20 strictly correlated electrons in a Gaussian dot with a Gaussian core

In the continuous plane, 20 electrons have a density ρ that is the sum of a part ∝ exp(−r²), holding 2, and a part ∝ exp(−r²/9), holding 18. Pairs at distance d repel with w = 1/d. V is the least mean repulsion of any plan, a joint distribution of the 20 positions with density ρ.

Bounds on V are rounded outwards (lower ones down, upper ones up), and percentages come from the printed numbers unless stated otherwise.

A first bound uses only ∫r²ρ = 2·1 + 18·9 = 164. As Σ_{i<j} d² = 20Σ|r_i|² − |Σr_i|², the mean d² of the 190 pairs is at most (2/19)·164 ≈ 17.26, and since w is falling and convex in d², V is at least 190 times w at that d²: V ≥ 45.7.

Upper bounds. The mean number N(r) within r is 1, 2, … at r = 0.518, 0.761, 0.969, 1.16, 1.35, 1.54, 1.73, 1.92, 2.11, 2.30, 2.50, 2.70, 2.92, 3.14, 3.40, 3.68, 4.02, 4.45, 5.10. Cut ρ into 2000 thin annuli of equal weight, deal them into 100 equally likely configurations, optimize each one's angles and rotate it at random. Placing electrons at N(r) = t, 1 + t, 2 + t, … for 0 < t < 1 gives V ≤ 66.966, the zigzag t, 2 − t, 2 + t, 4 − t, 4 + t, … gives 66.901, and annealing the deal gives 66.832 (12 s).

Lower bounds. Suppose w ≥ g = u(r) + u(r′) + Σ_{l≤L} K_l(r, r′) cos lθ at all radii and mutual angles θ, where each kernel K_l is positive semidefinite. Summed over all pairs and self-pairs, its term is a sum of squared multipole moments, which average at least those of ρ (zero for l > 0). So V ≥ 19∫ρu + ½∬ρρK₀ − ½Σ∫ρK_l(r, r). A semidefinite program finds g in 20 radial splines, and interval arithmetic checks it everywhere, lowering it slightly where needed. Gaps to the best plan are relative to its repulsion:
L | unknowns | V ≥ | gap | time | g at r = r′ = 2.3
0 | 210 | 46.526 | 30% | 6 s | 0.217
1 | 420 | 59.084 | 12% | 10 s | 0.307 + 0.134 cos θ
2 | 630 | 63.651 | 4.8% | 10 s | 0.359 + 0.210 cos θ + 0.068 cos 2θ
3 | 840 | 65.536 | 1.9% | 9 s | 0.394 + 0.261 cos θ + 0.109 cos 2θ + 0.037 cos 3θ
4 | 1050 | 66.329 | 0.75% | 11 s | 0.417 + 0.297 cos θ + 0.137 cos 2θ + 0.059 cos 3θ + 0.019 cos 4θ
6 | 1470 | 66.745 | 0.13% | 16 s | 0.443 + 0.341 cos θ + 0.173 cos 2θ + 0.089 cos 3θ + 0.042 cos 4θ + 0.017 cos 5θ + 0.005 cos 6θ
8 | 1890 | 66.772 | 0.090% | 27 s | 0.448 + 0.349 cos θ + 0.181 cos 2θ + 0.095 cos 3θ + 0.047 cos 4θ + 0.021 cos 5θ + 0.007 cos 6θ + 0.002 cos 7θ
12 | 2730 | 66.776 | 0.084% | 50 s | 0.448 + 0.349 cos θ + 0.181 cos 2θ + 0.095 cos 3θ + 0.047 cos 4θ + 0.021 cos 5θ + 0.007 cos 6θ + 0.002 cos 7θ
Terms of g under 0.0005 in size are left out.

So 66.776 ≤ V ≤ 66.832. What follows is uncertified. In the best plan, multipole fluctuations account for 7% of the unrounded gap (l = 1), 5% (l = 2), 3% (l = 3), 4% (l = 4), 4% (l = 5) and 4% (l = 6). The rest is any other l, w − g on the plan's pairs, and discretization.

The bound's derivative approximates the Kantorovich potential v = δV/δρ; a trap −v would balance the repulsion. The last three columns are averages over the best plan, for an electron at r and for the count within r:
r | N(r) | ρ | v − v(6.4) | r² × outward force | distance to nearest neighbour | count's variance
0.23 | 0.21 | 1.2 | 7.74 | 0.04 | 0.98 | 0.2
0.4 | 0.61 | 1.2 | 7.59 | 0.17 | 0.98 | 0.2
0.91 | 2.71 | 0.86 | 6.82 | 1.46 | 1.0 | 0.3
1.3 | 4.71 | 0.65 | 6.08 | 3.25 | 1.1 | 0.6
1.7 | 6.83 | 0.50 | 5.30 | 5.58 | 1.2 | 0.5
2.1 | 8.95 | 0.40 | 4.56 | 8.11 | 1.3 | 0.6
2.5 | 11.01 | 0.32 | 3.86 | 10.59 | 1.5 | 0.5
2.9 | 12.93 | 0.25 | 3.21 | 13.01 | 1.6 | 0.8
3.5 | 15.39 | 0.16 | 2.36 | 15.85 | 2.0 | 0.6
4.1 | 17.22 | 0.098 | 1.65 | 17.65 | 2.3 | 0.9
5.5 | 19.38 | 0.022 | 0.497 | 19.18 | 3.1 | 0.4
6.4 | 19.81 | 0.0067 | 0 | 19.55 | 3.9 | 0.2

How closely the rounded series for g follow w at r = r′ = 2.3 (rounded and not yet lowered, they can slightly exceed it):
θ | w | L = 1 | L = 2 | L = 4 | L = 12
15° | 1.665 | 0.436 | 0.621 | 0.874 | 1.037
30° | 0.840 | 0.423 | 0.575 | 0.733 | 0.790
45° | 0.568 | 0.402 | 0.507 | 0.566 | 0.567
60° | 0.435 | 0.374 | 0.430 | 0.429 | 0.432
75° | 0.357 | 0.342 | 0.354 | 0.343 | 0.356
90° | 0.307 | 0.307 | 0.291 | 0.299 | 0.307
105° | 0.274 | 0.272 | 0.246 | 0.273 | 0.273
120° | 0.251 | 0.240 | 0.220 | 0.250 | 0.250
150° | 0.225 | 0.191 | 0.211 | 0.219 | 0.226
180° | 0.217 | 0.173 | 0.217 | 0.217 | 0.216

Each program's dual is a relaxed pair distribution. In any plan 20 + 2⟨Σ_{i<j} cos lθ⟩ is a mean square, but these distributions need to keep it nonnegative only for l ≤ L:
l | L = 1 | L = 2 | L = 4 | L = 12 | plan
1 | 0.2 | 0.1 | 0.2 | 0.3 | 0.4
2 | −351 | 0.9 | 0.5 | 0.6 | 0.5
3 | 75 | −332 | 4 | 1.4 | 1.7
4 | 372 | 92 | 2.0 | 7 | 6
5 | −68 | 48 | −242 | 1.3 | 3
6 | −303 | 328 | 116 | 20 | 26